Particular solutions in a notched heptagon

The vertices are A(0, 0), B(3, 0), C(8, 1), D(6, 4), E(1, 4), F(1, 3) and G(0, 3), anticlockwise. Enclose the lowest eigenvalues of the continuum −∇² with hard walls.

Bounds are rounded outwards (lower ones down, upper ones up), and the relative error ε is rounded up.

In polar coordinates about a corner, with θ = 0 on the next side and continuous across the polygon, write [ν] = J_ν(0.952r) sin νθ. If ν is a multiple of 180°/angle, this vanishes on both adjacent sides. The sum u of the terms below solves −∇²u = 0.952²u exactly, and is fitted to be small on the walls. Every fit starts from an accurate finite-element estimate of the level.

corner | angle | terms | r, θ at (3.5, 2) | value there
A | 90° | −3.01[2] + 0.06[4] | 4.031, 29.7° | −1.028
B | 168.69° | 0.42[1.067] + 0.92[2.134] − 5.96[3.201] | 2.062, 64.7° | 0.673
C | 67.62° | −2.27[2.662] | 4.610, 43.8° | −0.835
D | 123.69° | 2.03[1.455] + 3.57[2.911] | 3.202, 38.7° | 1.888
E | 90° | −5.73[2] − 7.63[4] | 3.202, 51.3° | −2.267
F | 270° | 0.91[2/3] − 0.24[4/3] − 2.88[2] + 2.21[8/3] + 1.7[10/3] + 4.84[4] | 2.693, 158.2° | 1.546
G | 90° | 4.2[2] | 3.640, 74.1° | 1.027

side | u at its midpoint, corner by corner | proved bound on its size along the side
AB | 0.0240 − 0.0677 − 1.5003 − 0.0792 + 1.6256 = 0.0024 | 0.0095
BC | 0.0307 − 0.4917 + 1.9798 − 0.9260 − 0.5916 = 0.0012 | 0.012
CD | 0.5696 − 2.1831 + 2.9384 − 1.1339 − 0.1871 = 0.0039 | 0.0098
DE | −0.083 + 1.966 − 0.492 − 0.341 − 1.027 = 0.023 | 0.023
EF | −0.7466 + 0.2302 + 0.5965 + 0.3585 − 0.4325 = 0.0061 | 0.0076
FG | −0.4759 − 1.1108 + 0.6250 + 0.3542 + 0.6131 = 0.0056 | 0.0070
GA | −2.0968 + 0.4308 − 0.2739 + 2.4071 − 0.4632 = 0.0040 | 0.0094

On the disc of radius 1.85 about (3.5, 2), the angular mean of u is 1.004 J₀(0.952r), whose square integrates to 1.004²π×1.85²(J₀² + J₁²), with J₀ = 0.363 and J₁ = 0.581 at the rim. So ‖u‖ ≥ 2.25. Then ε = (wall maximum)√area/‖u‖ ≤ 0.023√25.5/2.25 ≤ 0.052, and Moler–Payne puts a level between 0.952²/(1 ± ε), in [0.861, 0.957]. It is λ₁, since finite elements prove λ₂ ≥ 1.59. Longer sums, with the wavenumber refitted, give:

terms | relative error ε | lower | upper | time
24 | 0.0065 | 0.904 | 0.917 | 0.3 s
32 | 0.00083 | 0.9095 | 0.9111 | 0.3 s
40 | 0.00032 | 0.90996 | 0.91055 | 0.5 s
48 | 5.4×10⁻⁵ | 0.910204 | 0.910303 | 0.7 s

With one corner left out and all 40 terms placed at the others, ε is 0.28 without F (ν = 2/3), 0.019 without B (ν = 1.067), 0.013 without D (ν = 1.455), 0.00034 without G (ν = 2), 0.00027 without A (ν = 2), 0.00027 without E (ν = 2) and 0.00025 without C (ν = 2.662).

Higher levels are enclosed in the same way, and numbered by finite-element bounds on their neighbours.

level | the one before ≤ | the next ≥ | ε, 48 terms | enclosure
2 | 0.911 | 2.58 | 0.00012 | 1.60899 to 1.60939
3 | 1.61 | 2.92 | 0.00019 | 2.61946 to 2.62047
4 | 2.62 | 3.63 | 0.00019 | 2.9756 to 2.9768